Enclosing the natural occupation numbers of squaric acid

Squaric acid, C₄H₂O₄, has the SMILES O=c1c(O)c(O)c1=O, whose order numbers its heavy atoms. It is held planar, with these (y, z) in Å: O1 (1.89, 1.64), C2 (0.85, 1.03), C3 (0.50, −0.42), O4 (1.23, −1.54), C5 (−0.85, −0.19), O6 (−1.96, −0.93), C7 (−0.69, 1.30), O8 (−1.42, 2.26), H on O4 (2.17, −1.29), H on O6 (−1.72, −1.88). Ĥ is the Coulomb Hamiltonian of 10 π electrons (48 more are frozen) in 8 orbitals: π₁² π₂² π₃² π₄² π₅² of Hartree–Fock (RHF) in cc-pVDZ, and the 3 virtual π combinations closest to the STO-3G space. Its rounded integrals define a finite-basis problem, not the continuum one. Energies are in mEh, with totals counted from E(RHF) = −452.058 Eh. The Fock levels are π₁ −673 (26% on O4), π₂ −615 (45% on O6), π₃ −579 (24% on O1), π₄ −529 (37% on O8), π₅ −374 (26% on C3), π₆ 160 (30% on C5), π₇ 172 (29% on C7) and π₈ 399. Percentages are uncertified weights of orbitals on atoms and, below, of vectors in excitations i → a of the RHF determinant (only the largest are listed).

ψ is the lowest of 1176 ¹A′ states (in Cs), and n₁ ≥ … ≥ n₈ are the eigenvalues of its spin-summed one-electron density matrix. Given sharp floors L under its energy and β under the next level, bound them from the energies E and occupations of trial states φ: Ritz vectors in the Hartree–Fock determinant's Krylov spaces. Bounds are rounded outwards. Widths are taken from the printed bounds; other table entries, intermediate steps and diagnostics use unrounded values.

As an exception, sums of occupations come from their rounded bounds. The margin (±) from Weyl's inequality is rounded up.

The second ¹A′ level (67% π₅ → π₇), rounded down, is β = 256. A verified Cholesky factorization of Ĥ − β plus a rank-one term proves that only ψ lies below it (this step needs the whole matrix, and is not timed below). A converged Temple bound gives L ≈ −72.0932. By Eckart, the angle between φ and ψ has sin²θ ≤ (E − L)/(β − L). Half of any orbital's occupation is a probability, sin²α, and no measurement separates two states by more than their angle, so α moves by at most θ. By min–max this holds for each n_k.

Krylov 4 lies 1.0147 above L, so θ ≤ arcsin √(1.0147/328.093) ≈ 0.05565. Its n₆ = 0.0677 has α = 0.1850, so ψ's lies between 2 sin²(0.1850 − θ) and 2 sin²(0.1850 + θ), in [0.033, 0.114]. Its n₅ = 1.9359 has α = 1.3908, so ψ's lies between 2 sin²(1.3908 − θ) and 2 sin²(1.3908 + θ), in [1.891, 1.970]. Weyl's inequality with the trace distance gives only n₆ = 0.0677 ± 0.112, which does not even prove it positive. The last column divides by the uncertified true n₆ = 0.0726.
φ | dimension | ms to find φ | E − L | θ ≤ | true θ (uncertified) | n₅ of φ | of ψ | n₆ of φ | of ψ | width/n₆
RHF | 1 | <0.1 | 72.1 | 0.488 | 0.30 | 2 | [1.560, 2] | 0 | [0, 0.440] | 6.1
Krylov 2 | 2 | 2 | 9.50 | 0.171 | 0.12 | 1.9595 | [1.809, 2] | 0.0444 | [0, 0.199] | 2.7
Krylov 4 | 4 | 4 | 1.01 | 0.0557 | 0.042 | 1.9359 | [1.891, 1.970] | 0.0677 | [0.033, 0.114] | 1.1
Krylov 6 | 6 | 6 | 0.109 | 0.0183 | 0.014 | 1.9294 | [1.915, 1.943] | 0.0730 | [0.059, 0.088] | 0.40
Krylov 8 | 8 | 8 | 0.0180 | 0.00741 | 0.0055 | 1.9295 | [1.923, 1.935] | 0.0730 | [0.067, 0.079] | 0.17
Krylov 12 | 12 | 12 | 0.000218 | 0.000816 | 0.00065 | 1.9299 | [1.9293, 1.9306] | 0.0727 | [0.0720, 0.0733] | 0.018

With Krylov 12's θ ≤ 0.000816:
occupation | φ's natural orbital | in φ | α | in ψ
n₁ | 65% π₁ | 1.99889 | 1.54719 | [1.99880, 1.99897]
n₂ | 96% π₂ | 1.99810 | 1.53995 | [1.99799, 1.99820]
n₃ | 55% π₃ | 1.96055 | 1.42989 | [1.96009, 1.96101]
n₄ | 96% π₄ | 1.94441 | 1.40329 | [1.9438, 1.9450]
n₅ | 77% π₅ | 1.92993 | 1.38251 | [1.9293, 1.9306]
n₆ | 92% π₆ | 0.07266 | 0.19177 | [0.0720, 0.0733]
n₇ | 92% π₇ | 0.06247 | 0.17766 | [0.0618, 0.0631]
n₈ | 99% π₈ | 0.03300 | 0.12882 | [0.03259, 0.03343]

The weak occupations, from n₆ on, add up to [0.1663, 0.1699], while 10 less the others gives [0.1662, 0.1701]. Between 0.02 and 1.98, a common rule for choosing active orbitals, lie n₃ to n₈, and provably no others. Lowering L by 0.1 would widen n₆ to [0.060, 0.087], by 1 to [0.037, 0.120] and by 10 to [0.0007, 0.2544].

Varying C5–O6 (moving its two sides rigidly), with new orbitals, Krylov 12 gives:
C5–O6 | E − L | β − L | θ ≤ | n₅ of φ | of ψ | n₆ of φ | of ψ
1.20 Å | 0.000303 | 325 | 0.000967 | 1.9343 (π₅) | [1.9335, 1.9350] | 0.0702 (π₆) | [0.0694, 0.0710]
1.33 Å | 0.000218 | 328 | 0.000816 | 1.9299 (π₅) | [1.9293, 1.9306] | 0.0727 (π₆) | [0.0720, 0.0733]
1.50 Å | 0.000150 | 332 | 0.000673 | 1.9263 (π₅) | [1.9257, 1.9268] | 0.0762 (π₆) | [0.0757, 0.0768]
1.60 Å | 0.000137 | 333 | 0.000642 | 1.9250 (π₅) | [1.92447, 1.92546] | 0.0780 (π₆) | [0.07747, 0.07847]

So n₆ rises at each step from 1.20 Å to 1.60 Å.